# Bounds from the two-particle reduced Hamiltonian: 6 electrons in 5 orbitals of aniline with its H8–N–C2–C3 dihedral at 150°

Aniline (C₆H₇N, SMILES Nc1ccccc1, with its heavy atoms numbered from the left), turned about its N–C2 bond so that the dihedral H8–N–C2–C3 is 150° (from 22°). Bond lengths in Å: N–C2 1.38; N–H9 1.01. We keep 6 electrons in 5 localized RHF/6-31G orbitals, and freeze the other 44. Filled in the mean field: 1 = σ(N–C2), 2 = σ(N–H9), 3 = sp(N). Empty: 4 = σ*(N–H9), 5 = σ*(N–C2). Only the repulsion integrals that round to at least 20 millihartree in size are kept, and the mean field of the others is included in h.

H = Σ h_pq E_pq + ½ Σ (pq|rs) (E_pq E_rs − δ_qr E_ps), where E_pq = a†_p↑ a_q↑ + a†_p↓ a_q↓. It is defined by these rounded integrals, in units of 10 millihartree, with h_pq = h_qp and (pq|rs) = (qp|rs) = (rs|pq). Any others are zero.
h11 = −365, h22 = −355, h33 = −316, h44 = −243, h55 = −243, h12 = −19, h13 = −8, h14 = −6, h15 = −49, h23 = −8, h24 = −52, h25 = −7, h45 = −1
(11|11) = 77, (11|22) = 48, (11|33) = 54, (11|44) = 45, (11|55) = 70, (22|22) = 76, (22|33) = 53, (22|44) = 68, (22|55) = 46, (33|33) = 65, (33|44) = 50, (33|55) = 52, (44|44) = 67, (44|55) = 44, (55|55) = 70
(12|12) = 2, (13|13) = 5, (14|14) = 2, (15|15) = 17, (23|23) = 4, (24|24) = 17, (25|25) = 2, (34|34) = 2, (35|35) = 3, (45|45) = 2
(11|12) = 2, (11|15) = 4, (11|24) = 12, (11|25) = 3, (11|34) = −2, (11|35) = 2, (22|12) = 3, (22|14) = 3, (22|15) = 12, (22|24) = 5, (22|34) = 2, (22|35) = −2, (33|13) = 3, (33|15) = 12, (33|23) = 3, (33|24) = 13, (33|45) = −2, (44|12) = 2, (44|14) = 2, (44|15) = 11, (44|34) = 2, (55|24) = 12, (55|25) = 3, (55|35) = 2
(12|14) = 2, (12|25) = 2, (12|45) = 2, (13|23) = 2, (13|35) = 3, (14|45) = 2, (15|24) = 6, (23|34) = 3, (25|45) = 2

Proved bounds are rounded outwards, and the gaps between them come from the printed numbers. Means, estimates and other approximate numbers below are rounded one at a time, so a list of them can miss its exact total in the last digit, and one that shows as zero may just be small. The bounds and gains that are used to compare choices come from unrounded coefficients, so a proof with rounded ones can differ from them. Choices that are combined are tuned again together, so their gains do not simply add.

The aim is to bound the lowest energy E of 6 electrons from below, with a proof that diagonalizes only a two-particle matrix.

## A trial state

H is small enough to diagonalize numerically, so we use the ground state and its energy to choose a short trial state, allowing up to nine configurations and 36 determinants in all. For an upper bound, mix these configurations, where |↑↑2↓↓⟩ means a†_1↑ a†_2↑ a†_3↑ a†_3↓ a†_4↓ a†_5↓ acting on the vacuum, and so on:
φ1 = |22200⟩
φ2 = |20220⟩
φ3 = |02202⟩
φ4 = |↑↑2↓↓⟩ − |↑↓2↑↓⟩ − |↓↑2↓↑⟩ + |↓↓2↑↑⟩
φ5 = |22002⟩
The determinant |22200⟩ has the energy −2·365 − 2·355 − 2·316 + 77 + 76 + 65 + 4·48 + 4·54 + 4·53 − 2·2 − 2·5 − 2·4 = −1256. By the Slater–Condon rules, the lower triangle of ⟨φi|H + 1256|φj⟩ is
φ1: 0
φ2: 17, 195
φ3: 17, 0, 225
φ4: 24, 20, 20, 952
φ5: 3, 0, 5, 0, 167
Take ψ = 50 φ1 − 4 φ2 − 4 φ3 − φ4 − φ5. Then ⟨ψ|H + 1256|ψ⟩ = −8101 and ⟨ψ|ψ⟩ = 2537, so E ≤ −1256 − 8101/2537 ≤ −1259.19.

## Putting every pair in the lowest pair state

Each of N particles belongs to N − 1 pairs, so H is the sum over all pairs of M/(N − 1), where M = h(1) + h(2) + (N − 1) v(1, 2) is Coleman's reduced Hamiltonian for two particles, and v is the repulsion. If M's lowest eigenvalue is m, then M − m is a sum of projectors on pair states, each of which contributes the square of an operator that removes a pair. There are N(N − 1)/2 pairs, so E ≥ N m/2.

Write s12 for the singlet pair state of orbitals 1 and 2, t12 for their triplets, and so on. The diagonal of M is 2 h_pp + (N − 1)(pp|pp) for s_pp, and h_pp + h_qq + (N − 1)((pp|qq) ± (pq|pq)) for s_pq and t_pq. All eigenvalues below include the off-diagonal elements too, and were bounded in exact arithmetic.

With N = 6 electrons, the diagonal is
s11 −345, s12 −470, s13 −386, s14 −373, s15 −173, s22 −330, s23 −386, s24 −173, s25 −358, s33 −307, s34 −299, s35 −284, s44 −151, s45 −256, s55 −136
t12 −490, t13 −436, t14 −393, t15 −343, t23 −426, t24 −343, t25 −378, t34 −319, t35 −314, t45 −276
Its lowest singlet and triplet eigenvalues are at least −483.12 and −496.55, so E ≥ −3·496.55 = −1489.65.

The same can be done with the 4 holes. The completely filled state has the energy −681. Holes repel each other as electrons do, and their one-particle matrix is minus the Fock matrix of that state, h′_pq = −h_pq − Σ_r (2 (pq|rr) − (pr|rq)):
h′11 = −120, h′22 = −126, h′33 = −153, h′44 = −215, h′55 = −227, h′12 = 12, h′13 = 5, h′14 = −2, h′15 = −18, h′23 = 5, h′24 = −20, h′25 = −2, h′34 = −2, h′35 = −2, h′45 = 5

With N = 4 holes, the diagonal is
s11 −9, s12 −96, s13 −96, s14 −194, s15 −86, s22 −24, s23 −108, s24 −86, s25 −209, s33 −111, s34 −212, s35 −215, s44 −229, s45 −304, s55 −244
t12 −108, t13 −126, t14 −206, t15 −188, t23 −132, t24 −188, t25 −221, t34 −224, t35 −233, t45 −316
Its lowest singlet and triplet eigenvalues are at least −312.85 and −319.02, so E ≥ −681 − 2·319.02 = −1319.04.

Holes do better, so go on with holes. The bound is still about 59.9 below the upper bound.

## Limits on how the pairs can be distributed

From now on let s12 and t12 also stand for the mean numbers of hole pairs in those states, and n1 for the mean number of holes in orbital 1. Counting pairs gives 3 n1 = 2 s11 + Σ_q (s1q + t1q), over q ≠ 1. The bound lets all 6 pairs sit in one state, which fermions can't do. None of these quantities can be negative:
- 3 − Σ s, summed over all singlet states, which is half the excess of the total spin squared over its least value.
- 1 − n_p + s_pp, 2 − n_p − n_q + 2 s_pq and 6 − 3 n_p − 3 n_q + 2 t_pq, from squaring the operators that add a pair of holes (the D condition).
- n_p − 2 s_pp, n_p + s_pq − t_pq and 3 n_p − 3 s_pq − t_pq, from squaring the operators that flip a spin in p, or move a particle from p to q without or with a spin matrix (the G condition).
Subtracting any positive multiples of them from H only lowers it, and changes only the diagonal of M and a constant. Subtracting x s_pq or x t_pq lowers that element by 3x, and subtracting x n_p lowers each element by x for each of its particles in p.

Optimizing all 71 quantities together shows that they could raise the bound to about −1278.37 (computed, not proved), and we look for a short proof that comes close to that. We add a few quantities at a time, and stop when the rest would close little of the gap to the upper bound.

## Round 1

The bound so far would be reached by about these numbers of pairs, after sharing out any under 0.1 among the rest:
t45 = 6
They imply n ≈ (0.00, 0.00, 0.00, 2.00, 2.00), against (0.01, 0.01, 0.00, 1.99, 1.99) in ψ. By itself a quantity can help only if it is negative for these numbers, and it can be used most heavily if it is nearly zero in ψ. Each table has a selection of the quantities not yet subtracted. Of those that are clearly negative, it has up to seven that are most negative compared with their effect on M, and any with Σ s. Of those that are clearly positive, it has the one that is smallest in ψ. The last column is what each quantity would add alone, with the best multiples (computed, not proved).

| quantity | for these numbers | in ψ | gain |
| --- | --- | --- | --- |
| 3 − Σ s | 3.00 | 0.00 | 0.0 |
| 1 − n4 + s44 | −1.00 | 0.01 | 33.5 |
| 1 − n5 + s55 | −1.00 | 0.01 | 27.6 |
| 2 − n4 − n5 + 2 s45 | −2.00 | 0.00 | 2.1 |
| n4 + s45 − t45 | −4.00 | 0.01 | 4.2 |
| n5 + s45 − t45 | −4.00 | 0.01 | 4.2 |

Optimizing these together, and leaving out those that add little, leads us to subtract
27.3(1 − n4 + s44) + 14.2(1 − n5 + s55)

This leaves the constant 41.5 to pay, and the diagonal of M becomes
s11 −9, s12 −96, s13 −96, s14 −166.7, s15 −71.8, s22 −24, s23 −108, s24 −58.7, s25 −194.8, s33 −111, s34 −184.7, s35 −200.8, s44 −256.3, s45 −262.5, s55 −258.2
t12 −108, t13 −126, t14 −178.7, t15 −173.8, t23 −132, t24 −160.7, t25 −206.8, t34 −196.7, t35 −218.8, t45 −274.5
Its lowest singlet and triplet eigenvalues are at least −278.11 and −278.19, so E ≥ −681 − 2·278.19 − 41.5 = −1278.88.

## Where the slack is

As we saw, all the quantities together give about −1278.37. They only change the diagonal of M. The full D, Q and G conditions, whose squares also mix different orbitals, would give about −1259.48 with the same limit on the spin (both computed, not proved).

The lower bound is at most 19.69 below the upper bound. Evaluating each nonnegative part in ψ shows where that slack lies.

| part | slack |
| --- | --- |
| 27.3(1 − n4 + s44) | 0.17 |
| 14.2(1 − n5 + s55) | 0.10 |
| the pairs above the lowest eigenvalue of M | 19.42 |

## Result

So −1278.88 ≤ E ≤ −1259.19 is proved for this Hamiltonian. The window is 19.69 wide (about 197 millihartree). Diagonalizing in floating point gives E ≈ −1259.40, which isn't part of the proof.

# The same method for 8 electrons in 6 orbitals of the molecule C=COCC with its O–C4 bond stretched to 2.00 Å

The molecule C₄H₈O (SMILES C=COCC, with its heavy atoms numbered from the left), with its O–C4 bond stretched from 1.41 to 2.00 Å. Bond lengths in Å: C4–H10 1.10. We keep 8 electrons in 6 delocalized RHF/6-31G orbitals, named by their main parts, and freeze the other 32. Filled in the mean field: 1 = sp(O) + σ(O–C4), 2 = σ(C4–H10), 3 = p(O), 4 = sp(O) − σ(O–C4). Empty: 5 = σ*(O–C4), 6 = σ*(C4–H10). Only the repulsion integrals that round to at least 30 millihartree in size are kept, and the mean field of the others is included in h.

H = Σ h_pq E_pq + ½ Σ (pq|rs) (E_pq E_rs − δ_qr E_ps), where E_pq = a†_p↑ a_q↑ + a†_p↓ a_q↓. It is defined by these rounded integrals, in units of 5 millihartree, with h_pq = h_qp and (pq|rs) = (qp|rs) = (rs|pq). Any others are zero.
h11 = −930, h22 = −600, h33 = −809, h44 = −769, h55 = −634, h66 = −402, h12 = 42, h14 = −14, h15 = −75, h24 = 52, h25 = 7, h26 = −27, h45 = 105
(11|11) = 158, (11|22) = 55, (11|33) = 136, (11|44) = 122, (11|55) = 95, (11|66) = 50, (22|22) = 132, (22|33) = 48, (22|44) = 60, (22|55) = 88, (22|66) = 124, (33|33) = 145, (33|44) = 115, (33|55) = 83, (33|66) = 44, (44|44) = 116, (44|55) = 91, (44|66) = 56, (55|55) = 112, (55|66) = 85, (66|66) = 126
(13|13) = 22, (14|14) = 21, (15|15) = 13, (24|24) = 6, (25|25) = 7, (26|26) = 30, (34|34) = 6, (45|45) = 25
(11|12) = −13, (11|14) = 7, (11|15) = 24, (11|24) = −14, (11|26) = 6, (11|45) = −28, (22|12) = 10, (22|14) = −7, (22|15) = −6, (22|24) = 12, (22|45) = 18, (33|12) = −12, (33|14) = 8, (33|15) = 18, (33|24) = −13, (33|45) = −31, (44|12) = −8, (44|14) = 6, (44|15) = 10, (44|24) = −11, (44|26) = 7, (44|45) = −23, (55|14) = −10, (55|25) = −8, (55|26) = 19, (55|45) = 6, (66|12) = 10, (66|14) = −8, (66|15) = −7, (66|24) = 13, (66|45) = 19
(12|45) = 7, (14|45) = −7, (15|45) = −11, (24|45) = 7, (26|45) = 6, (26|46) = 7

The aim is to bound the lowest energy E of 8 electrons from below, with a proof that diagonalizes only a two-particle matrix.

## A trial state

H is small enough to diagonalize numerically, so we use the ground state and its energy to choose a short trial state, allowing up to nine configurations and 36 determinants in all. For an upper bound, mix these configurations, where |↑22↓20⟩ means a†_1↑ a†_2↑ a†_2↓ a†_3↑ a†_3↓ a†_4↓ a†_5↑ a†_5↓ acting on the vacuum, and so on:
φ1 = |222200⟩
φ2 = |222020⟩
φ3 = |202202⟩
φ4 = |↑22↓20⟩ − |↓22↑20⟩
φ5 = |222↑↓0⟩ − |222↓↑0⟩
φ6 = |2↑2↑↓↓⟩ − |2↑2↓↑↓⟩ − |2↓2↑↓↑⟩ + |2↓2↓↑↑⟩
φ7 = |2↑2↓02⟩ − |2↓2↑02⟩
φ8 = |022220⟩
φ9 = |202220⟩
The determinant |222200⟩ has the energy −2·930 − 2·600 − 2·809 − 2·769 + 158 + 132 + 145 + 116 + 4·55 + 4·136 + 4·122 + 4·48 + 4·60 + 4·115 − 2·22 − 2·21 − 2·6 − 2·6 = −3631. By the Slater–Condon rules, the lower triangle of ⟨φi|H + 3631|φj⟩ is
φ1: 0
φ2: 25, 168
φ3: 30, 0, 350
φ4: 22, −28, 0, 544
φ5: 0, 58, 0, 6, 172
φ6: 24, 24, 24, 0, 44, 1150
φ7: −14, 0, 12, 0, 0, 0, 668
φ8: 13, 21, 0, −30, 0, 0, 0, 364
φ9: 7, 6, 0, 0, 0, 0, 0, 0, 272
Take ψ = 50 φ1 − 8 φ2 − 4 φ3 − 2 φ4 + 3 φ5 − φ6 + φ7 − φ8 − φ9. Then ⟨ψ|H + 3631|ψ⟩ = −22894 and ⟨ψ|ψ⟩ = 2614, so E ≤ −3631 − 22894/2614 ≤ −3639.75.

## Putting every pair in the lowest pair state

All eigenvalues below include the off-diagonal elements too, and were bounded in exact arithmetic.

With N = 8 electrons, the diagonal is
s11 −754, s12 −1145, s13 −633, s14 −698, s15 −808, s16 −982, s22 −276, s23 −1073, s24 −907, s25 −569, s26 76, s33 −603, s34 −731, s35 −862, s36 −903, s44 −726, s45 −591, s46 −779, s55 −484, s56 −441, s66 78
t12 −1145, t13 −941, t14 −992, t15 −990, t16 −982, t23 −1073, t24 −991, t25 −667, t26 −344, t34 −815, t35 −862, t36 −903, t45 −941, t46 −779, t56 −441
Its lowest singlet and triplet eigenvalues are at least −1231.59 and −1199.82, so E ≥ −4·1231.59 = −4926.36.

The same can be done with the 4 holes. The completely filled state has the energy −2751. Holes repel each other as electrons do, and their one-particle matrix is minus the Fock matrix of that state, h′_pq = −h_pq − Σ_r (2 (pq|rr) − (pr|rq)):
h′11 = −88, h′22 = −239, h′33 = −160, h′44 = −177, h′55 = −317, h′66 = −412, h′12 = −19, h′14 = 24, h′15 = 14, h′24 = −18, h′25 = 8, h′26 = −37, h′45 = −44

With N = 4 holes, the diagonal is
s11 298, s12 −162, s13 226, s14 164, s15 −81, s16 −350, s22 −82, s23 −255, s24 −218, s25 −271, s26 −189, s33 115, s34 26, s35 −228, s36 −440, s44 −6, s45 −146, s46 −421, s55 −298, s56 −474, s66 −446
t12 −162, t13 94, t14 38, t15 −159, t16 −350, t23 −255, t24 −254, t25 −313, t26 −369, t34 −10, t35 −228, t36 −440, t45 −296, t46 −421, t56 −474
Its lowest singlet and triplet eigenvalues are at least −480.86 and −481.26, so E ≥ −2751 − 2·481.26 = −3713.52.

Holes do better, so go on with holes. The bound is still about 73.8 below the upper bound.

## Limits on how the pairs can be distributed

From now on let s12 and t12 also stand for the mean numbers of hole pairs in those states, and n1 for the mean number of holes in orbital 1. Counting pairs gives 3 n1 = 2 s11 + Σ_q (s1q + t1q), over q ≠ 1. None of these quantities can be negative:
- 3 − Σ s, summed over all singlet states, which is half the excess of the total spin squared over its least value.
- 1 − n_p + s_pp, 2 − n_p − n_q + 2 s_pq and 6 − 3 n_p − 3 n_q + 2 t_pq, from squaring the operators that add a pair of holes (the D condition).
- n_p − 2 s_pp, n_p + s_pq − t_pq and 3 n_p − 3 s_pq − t_pq, from squaring the operators that flip a spin in p, or move a particle from p to q without or with a spin matrix (the G condition).
Subtracting x s_pq or x t_pq lowers that element by 3x, and subtracting x n_p lowers each element by x for each of its particles in p.

Optimizing all 103 quantities together shows that they could raise the bound to about −3667.07 (computed, not proved), and we look for a short proof that comes close to that.

## Round 1

The bound so far would be reached by about these numbers of pairs, after sharing out any under 0.1 among the rest:
t46 = 0.26, t56 = 5.74
They imply n ≈ (0.00, 0.00, 0.00, 0.09, 1.91, 2.00), against (0.00, 0.02, 0.00, 0.06, 1.93, 1.98) in ψ. The last column is what each quantity would add alone, with the best multiples (computed, not proved).

| quantity | for these numbers | in ψ | gain |
| --- | --- | --- | --- |
| 3 − Σ s | 3.00 | 0.00 | 0.0 |
| 1 − n5 + s55 | −0.91 | 0.03 | 2.0 |
| 1 − n6 + s66 | −1.00 | 0.01 | 1.1 |
| 2 − n4 − n6 + 2 s46 | −0.09 | 0.01 | 0.1 |
| n4 + s46 − t46 | −0.17 | 0.00 | 0.2 |
| 2 − n5 − n6 + 2 s56 | −1.91 | 0.00 | 0.2 |
| n5 + s56 − t56 | −3.83 | 0.01 | 0.3 |
| n6 + s56 − t56 | −3.74 | 0.06 | 0.3 |

Optimizing these together, and leaving out those that add little, leads us to subtract
9.7(3 − Σ s) + 27.6(1 − n5 + s55) + 2.3(2 − n4 − n6 + 2 s46) + 5(n5 + s56 − t56)

This leaves the constant 61.3 to pay, and the diagonal of M becomes
s11 327.1, s12 −132.9, s13 255.1, s14 195.4, s15 −29.3, s16 −318.6, s22 −52.9, s23 −225.9, s24 −186.6, s25 −219.3, s26 −157.6, s33 144.1, s34 57.4, s35 −176.3, s36 −408.6, s44 27.7, s45 −92, s46 −401.1, s55 −306.5, s56 −435, s66 −412.3
t12 −162, t13 94, t14 40.3, t15 −136.4, t16 −347.7, t23 −255, t24 −251.7, t25 −290.4, t26 −366.7, t34 −7.7, t35 −205.4, t36 −437.7, t45 −271.1, t46 −416.4, t56 −434.1
Its lowest singlet and triplet eigenvalues are at least −445.5 and −445.49, so E ≥ −2751 − 2·445.5 − 61.3 = −3703.3.

## Round 2

The bound so far would be reached by about these numbers of pairs, after sharing out any under 0.1 among the rest:
s46 = 0.39, s56 = 1.04, s66 = 1.54, t36 = 0.46, t46 = 0.48, t56 = 2.09
They imply n ≈ (0.00, 0.00, 0.15, 0.29, 1.04, 2.51).

| quantity | for these numbers | in ψ | gain |
| --- | --- | --- | --- |
| n3 − 2 s33 | 0.15 | 0.00 | 0.0 |
| n6 − 2 s66 | −0.57 | 0.00 | 2.0 |
| 6 − 3 n1 − 3 n6 + 2 t16 | −1.54 | 0.05 | 14.2 |
| 6 − 3 n2 − 3 n6 + 2 t26 | −1.54 | 0.00 | 17.2 |
| 2 − n3 − n6 + 2 s36 | −0.67 | 0.02 | 2.8 |
| 6 − 3 n3 − 3 n6 + 2 t36 | −1.08 | 0.05 | 3.9 |
| 6 − 3 n4 − 3 n6 + 2 t46 | −1.45 | 0.04 | 6.7 |
| 3 n5 − 3 s56 − t56 | −2.08 | 0.04 | 27.9 |

Optimizing these together with the ones subtracted earlier, and leaving out those that add little, leads us to subtract, in all,
9.3(6 − 3 n2 − 3 n6 + 2 t26) + 12.7(n5 + s56 − t56) + 12.6(3 n5 − 3 s56 − t56)

This leaves the constant 55.8 to pay, and the diagonal of M becomes
s11 298, s12 −134.1, s13 226, s14 164, s15 −131.5, s16 −322.1, s22 −26.2, s23 −227.1, s24 −190.1, s25 −293.6, s26 −133.2, s33 115, s34 26, s35 −278.5, s36 −412.1, s44 −6, s45 −196.5, s46 −393.1, s55 −399, s56 −421.3, s66 −390.2
t12 −134.1, t13 94, t14 38, t15 −209.5, t16 −322.1, t23 −227.1, t24 −226.1, t25 −335.6, t26 −369, t34 −10, t35 −278.5, t36 −412.1, t45 −346.5, t46 −393.1, t56 −420.7
Its lowest singlet and triplet eigenvalues are at least −431.29 and −431.26, so E ≥ −2751 − 2·431.29 − 55.8 = −3669.38.

## Where the slack is

As we saw, all the quantities together give about −3667.07. They only change the diagonal of M. The full D, Q and G conditions, whose squares also mix different orbitals, would give about −3640.39 with the same limit on the spin (both computed, not proved).

The lower bound is at most 29.63 below the upper bound.

| part | slack |
| --- | --- |
| 9.3(6 − 3 n2 − 3 n6 + 2 t26) | 0.02 |
| 12.7(n5 + s56 − t56) | 0.18 |
| 12.6(3 n5 − 3 s56 − t56) | 0.55 |
| the pairs above the lowest eigenvalue of M | 28.87 |
| rounding of the total and of the rows above | 0.01 |

## Result

So −3669.38 ≤ E ≤ −3639.75 is proved for this Hamiltonian. The window is 29.63 wide (about 148 millihartree). Diagonalizing in floating point gives E ≈ −3640.14, which isn't part of the proof.